Density-matrix conditions for a nine-site piece of the triangular lattice in the Hubbard model

The sites, with one orbital each, lie on a triangular grid:

 1   2   3   4   5
   6   7   8   9

The 15 nearest-neighbour bonds are 1–2–3–4–5, 6–7–8–9, 1–6, 2–6, 2–7, 3–7, 3–8, 4–8, 4–9 and 5–9. The Hamiltonian is H = −t Σ hᵢⱼ + Σ εᵢnᵢ + U Σ nᵢ↑nᵢ↓, where hᵢⱼ = Σσ (c†ᵢσ cⱼσ + h.c.) hops along a bond. Here t = 1 and U = 8, so energies are in units of t. The site energy εᵢ is 3 on sites 1 and 5, and 0 elsewhere.

We bound E₀, the lowest energy of this finite lattice model with seven electrons and any spin, by minimizing ⟨H⟩ under conditions that every two-electron density matrix obeys. The dual solutions are verified in interval arithmetic.

Bounds are rounded outwards (lower ones down, upper ones up). Gaps, gains and their percentages come from the printed numbers.

The one-electron levels are −3.467, −2.051, −0.255, 0.345, 1, 1.517, 1.870, 3.507 and 3.534, so seven free electrons leave an open shell, with one in the orbital at 0.345. The best determinant found gives E₀ ≤ −3.399 and a Lanczos vector of spin 1/2 over 10,584 determinants gives E₀ ≤ −4.522, a correlation energy of 1.123.

Averaged over spin rotations and the symmetry (1↔5, 2↔4, 6↔9, 7↔8), the one- and two-electron density matrices have 906 distinct entries, which fix ⟨H⟩ and are tied by ⟨Σnᵢ⟩ = 7 and ⟨c†c(Σnᵢ − 7)⟩ = 0. Condition D asks for ⟨A†A⟩ ≥ 0 for every combination A of products cc, which gives blocks of 45 singlet and 36 triplet pairs. Alone, it lets all 21 electron pairs take the ground state of two electrons with the one-body terms divided by 6. That energy is at least −0.9990 for a singlet and −0.9198 for a triplet, so E₀ ≥ 21×(−0.9990) = −20.9790. This puts 5.95 electrons in one orbital.

Q does the same for c†c†, and G for c†c less a constant, with 81 charge and 81 spin operators. T1 and T2 ask for ⟨A†A + AA†⟩ ≥ 0 with A made of ccc or of c†cc, in which three-electron terms cancel. Here their terms lie on at most two sites or on one of the 24 connected triples. Symmetry splits the blocks further.

conditions | largest block | seconds | E₀ ≥ | gap/correlation energy
DQ | 25 | 0.6 | −7.700 | 283%
DG | 41 | 1.6 | −5.672 | 102%
DQG | 41 | 1.5 | −5.590 | 95%
DQG + T1 | 60 | 2.0 | −5.284 | 68%
DQG + T2 terms within a bond | 50 | 1.5 | −5.522 | 89%
DQG + T2 terms on any two sites | 113 | 2.6 | −5.313 | 70%
DQG + T1 + T2 | 185 | 9.0 | −5.002 | 43%
DQG at Sᶻ = ½, without the spin average | 81 | 19 | −5.393 | 78%

The optima found violate the missing conditions by these lowest eigenvalues, for A with a unit vector of coefficients over distinct products of spin orbitals.

optimum | Q (singlet, triplet) | G (charge, spin) | T1 (spin ½, 3/2) | T2 (spin ½, 3/2)
D | −2.3, −2.3 | −4.4, −15 | −2.3, −2.1 | −12, −12
DQ | imposed | −0.37, −0.52 | −0.13, −0.078 | −0.52, −0.51
DG | −0.048, −0.0044 | imposed | −0.071, −0.035 | −0.097, −0.059
DQG | imposed | imposed | −0.071, −0.030 | −0.091, −0.056
DQG + T1 | imposed | imposed | imposed | −0.038, −0.037

A most violated T2 operator at the DQG optimum has 0.1%, 67.0% and 32.9% of its weight on one, two and three sites. Of the 0.588 that T1 and T2 gain together, T1 alone brings 52% and T2 within bonds 12%. Taking one block out of DQG lowers its unrounded bound by 1.776 for D's singlets, 0.412 for G's spin block, 0.090 for G's charge block, 0.082 for Q's singlets and 0.010 for D's triplets, and by under 0.001 for Q's triplets. Some of the uncertified optimal moments compare with the symmetry-averaged trial state's as follows.

moment | DQ | DQG | all five | trial state
⟨n₁⟩ | 0.429 | 0.396 | 0.380 | 0.315
⟨n₂⟩ | 0.869 | 0.866 | 0.862 | 0.863
⟨n₃⟩ | 0.888 | 0.907 | 0.907 | 0.950
⟨n₆⟩ | 0.885 | 0.883 | 0.881 | 0.873
⟨n₇⟩ | 0.873 | 0.902 | 0.924 | 0.974
⟨n₁↑n₁↓⟩ | 0.0002 | 0.002 | 0.004 | 0.005
⟨n₂↑n₂↓⟩ | 0.014 | 0.034 | 0.041 | 0.043
⟨n₃↑n₃↓⟩ | 0.015 | 0.028 | 0.036 | 0.038
⟨n₆↑n₆↓⟩ | 0.015 | 0.033 | 0.036 | 0.037
⟨n₇↑n₇↓⟩ | 0.014 | 0.028 | 0.038 | 0.049
⟨h₁₂⟩ | 0.846 | 0.769 | 0.780 | 0.822
⟨h₁₆⟩ | 0.937 | 0.794 | 0.777 | 0.800
⟨h₂₃⟩ | 0.503 | 0.548 | 0.547 | 0.448
⟨h₂₆⟩ | 1.023 | 0.826 | 0.882 | 1.004
⟨h₂₇⟩ | 0.524 | 0.479 | 0.395 | 0.259
⟨S₁·S₂⟩ | −0.275 | −0.119 | −0.106 | −0.099
⟨S₁·S₆⟩ | −0.378 | −0.145 | −0.135 | −0.107
⟨S₂·S₃⟩ | −0.119 | −0.129 | −0.142 | −0.091
⟨S₂·S₆⟩ | −0.614 | −0.290 | −0.332 | −0.423
natural occupation 3 | 1.799 | 1.463 | 1.439 | 1.494
natural occupation 4 | 0.807 | 0.930 | 0.921 | 0.970
natural occupation 5 | 0.201 | 0.355 | 0.448 | 0.484

As U varies, the first three rungs give these lower bounds.

U | best determinant | trial spin | E₀ ≤ | DQ | DG | DQG | last gap/correlation energy
−4 | −18.185 | 1/2 | −19.081 | −84.151 | −20.364 | −20.257 | 131%
1 | −9.642 | 1/2 | −9.726 | −10.000 | −9.791 | −9.777 | 61%
2 | −8.117 | 1/2 | −8.454 | −9.250 | −8.679 | −8.638 | 55%
4 | −5.388 | 1/2 | −6.515 | −8.399 | −7.145 | −7.069 | 49%
8 | −3.399 | 1/2 | −4.522 | −7.700 | −5.672 | −5.590 | 95%
16 | −2.222 | 1/2 | −3.174 | −7.252 | −4.808 | −4.653 | 155%